Stretching zero-point energy of aminoacetonitrile

Consider the 7 bonds of aminoacetonitrile (SMILES N#CCN), with the dihedral C–C–N–(lone pair) near 180°, leaving out all other motion: 1 is C–N (1.452 Å, a = 1.88 Å⁻¹); 2 is C–C (1.482 Å, a = 1.99 Å⁻¹); 3 is C–N (1.159 Å, a = 2.15 Å⁻¹); 4 and 5 are N–H (1.020 Å, a = 2.15 Å⁻¹); 6 and 7 are C–H (1.103 Å, a = 1.95 Å⁻¹). With Δrᵢ a bond's extension and aᵢ its Morse parameter, let xᵢ = aᵢΔrᵢ ∈ ℝ, pᵢ = −i∂/∂xᵢ and yᵢ = 1 − exp(−xᵢ). Wilson's kinetic matrix and B3LYP/def2-SVP force constants, rounded and without couplings under 0.4%, give symmetric matrices g and f. In cm⁻¹, H = p·gp + y·fy, with

p·gp = 9.22p₁² + 11.1p₂² + 12.1p₃² + 82.9(p₄² + p₅²) + 68.9(p₆² + p₇²) − 4.5p₁p₂ − 3.5(p₁p₄ + p₁p₅ + p₁p₆ + p₁p₇) − 12p₂p₃ − 3.4(p₂p₆ + p₂p₇) − 3.2p₄p₅ − 2.9p₆p₇,
y·fy = 39100y₁² + 29100y₂² + 109000y₃² + 38200(y₄² + y₅²) + 34600(y₆² + y₇²) + 7400y₁y₂ + 2000(y₁y₆ + y₁y₇) + 520y₂y₃ + 1800(y₂y₆ + y₂y₇) + 470y₆y₇.

Bound its lowest eigenvalue E. All claims are about this model, not about experiment.

Bounds, including any figure marked "at least", are rounded outwards (lower ones down, upper ones up); within lower bounds, ε and d·η/2 are rounded up, and the bonds' energies down. The percentages below come from the printed numbers.

Uncoupled, each bond would be a Morse oscillator with energy √(gᵢᵢfᵢᵢ) − gᵢᵢ/4, in all 598.113 + 565.565 + 1145.409 + 2·1758.820 + 2·1526.776 = 8880.279. Since |2gᵢⱼpᵢpⱼ| ≤ ε(gᵢᵢpᵢ² + gⱼⱼpⱼ²) for ε = |gᵢⱼ|/√(gᵢᵢgⱼⱼ), and likewise for f, paying for the cross terms leaves the shares (0.509, 0.135, 0.482, 0.916, 0.916, 0.846, 0.846) of the gᵢᵢ and (0.834, 0.827, 0.995, 1, 1, 0.936, 0.936) of the fᵢᵢ. So E ≥ 390.02 + 189.52 + 793.86 + 2·1684.18 + 2·1359.37 = 7460.5, and with one quantum in bond 2 the next level is at least 7837.31.

Completing a square with any vector field F(x) gives p·gp ≥ div F − F·g⁻¹F. Take F = N(y − η) for a matrix N with diagonal d, so that div F = Σdᵢ(1 − yᵢ), and put η = f⁻¹d/2. What remains is a quadratic form, and

E ≥ tr N − d·η/2 whenever f − Nᵀg⁻¹N ⪰ 0.

For N = diag(407.3, 264.2, 805.1, 1718.6, 1718.6, 1457.4, 1457.4) that matrix has the pivots 19300, 19700, 22500, 2150, 1590, 2090, 3.72, and E ≥ 7828.6 − 71.52. The choice N = √(gf) makes the matrix vanish. Its trace is half the sum of the harmonic frequencies 885.4, 1198.0, 2381.5, 3061.5, 3109.7, 3526.5, 3593.3, which before their rounding is at least 8877.88. It has d = (587.42, 516.92, 1129.55, 1779.23, 1779.23, 1542.77, 1542.77) and η = (0.00576, 0.00675, 0.00517, 0.0233, 0.0233, 0.0218, 0.0218), whose unrounded values give d·η/2 ≤ 81.43.

From above, take the product of exp(−bᵢ(1 − mᵢ)xᵢ + bᵢyᵢ), with b = (65.12, 51.2, 94.91, 21.47, 21.47, 22.41, 22.41) and means ⟨y⟩ = m = (0.00584, 0.00763, 0.00525, 0.0233, 0.0233, 0.0218, 0.0218). Its energy is 4400.41 (kinetic) + 4399.75 (variances) + 82.08 (m·fm). Ritz's method multiplies it by polynomials in y. Each distance below is to the best opposite bound, 8796.45 or 8796.72, relative to the anharmonic correction 81.43.

method | bound | distance | time
N diagonal | ≥ 7757.08 | 1280% | 40 ms
N on bonds that meet (27 entries) | ≥ 8779.9 | 21% | 30 ms
N full (49 entries) | ≥ 8796.45 | 0.33% | 20 ms
degree 0 (1 function) | ≤ 8882.3 | 105% | 50 ms
degree 2 (36 functions) | ≤ 8802.5 | 7.4% | 60 ms
degree 4 (330 functions) | ≤ 8797.17 | 0.88% | 80 ms
degree 6 (1716 functions) | ≤ 8796.76 | 0.38% | 200 ms
degree 8 (6435 functions) | ≤ 8796.72 | 0.33% | 400 ms

Temple's inequality cannot start, since 7837.31 is 959 below the trial energy. So 8796.45 ≤ E ≤ 8796.72 for aminoacetonitrile, and the uncoupled value is too high by at least 83.

Forcing some entries of N to zero, and maximizing its trace again, shows what the 5 kinds of pair with the largest |NᵢⱼNⱼᵢ| are worth; the loss is the fall in the lower bound. Couplings are relative to the geometric mean of the diagonal, and the correlation of the y's is the Ritz state's.

pairs | bonds | in g | in f | correlation | loss
(2,3) | C–C, C–N | −0.518 | 0.005 | −0.266 | 430
(1,2) | C–N, C–C | −0.222 | 0.110 | −0.178 | 64
(1,4) (1,5) | C–N, N–H | −0.063 | 0 | −0.028 | 79
(4,5) | N–H, N–H | −0.019 | 0 | −0.010 | 34
(6,7) | C–H, C–H | −0.021 | 0.007 | −0.013 | 23

For other masses, recalculate the full N, and the Ritz value at degree 8 with b and m adapted to the new g. A deuteron on bond 4 makes g₄₄ = 44.27 and 8326.20 ≤ E ≤ 8326.47. A deuteron on bond 6 makes g₆₆ = 37.12 and 8391.13 ≤ E ≤ 8391.40. In this model deuterium therefore prefers bond 4 (N–H), by at least 64 cm⁻¹.

Gaps and ratios use the printed bounds unless stated. Intermediate decimals and uncertified values are each rounded from full precision. The final lower bound is that of the full N, kept to eight decimals.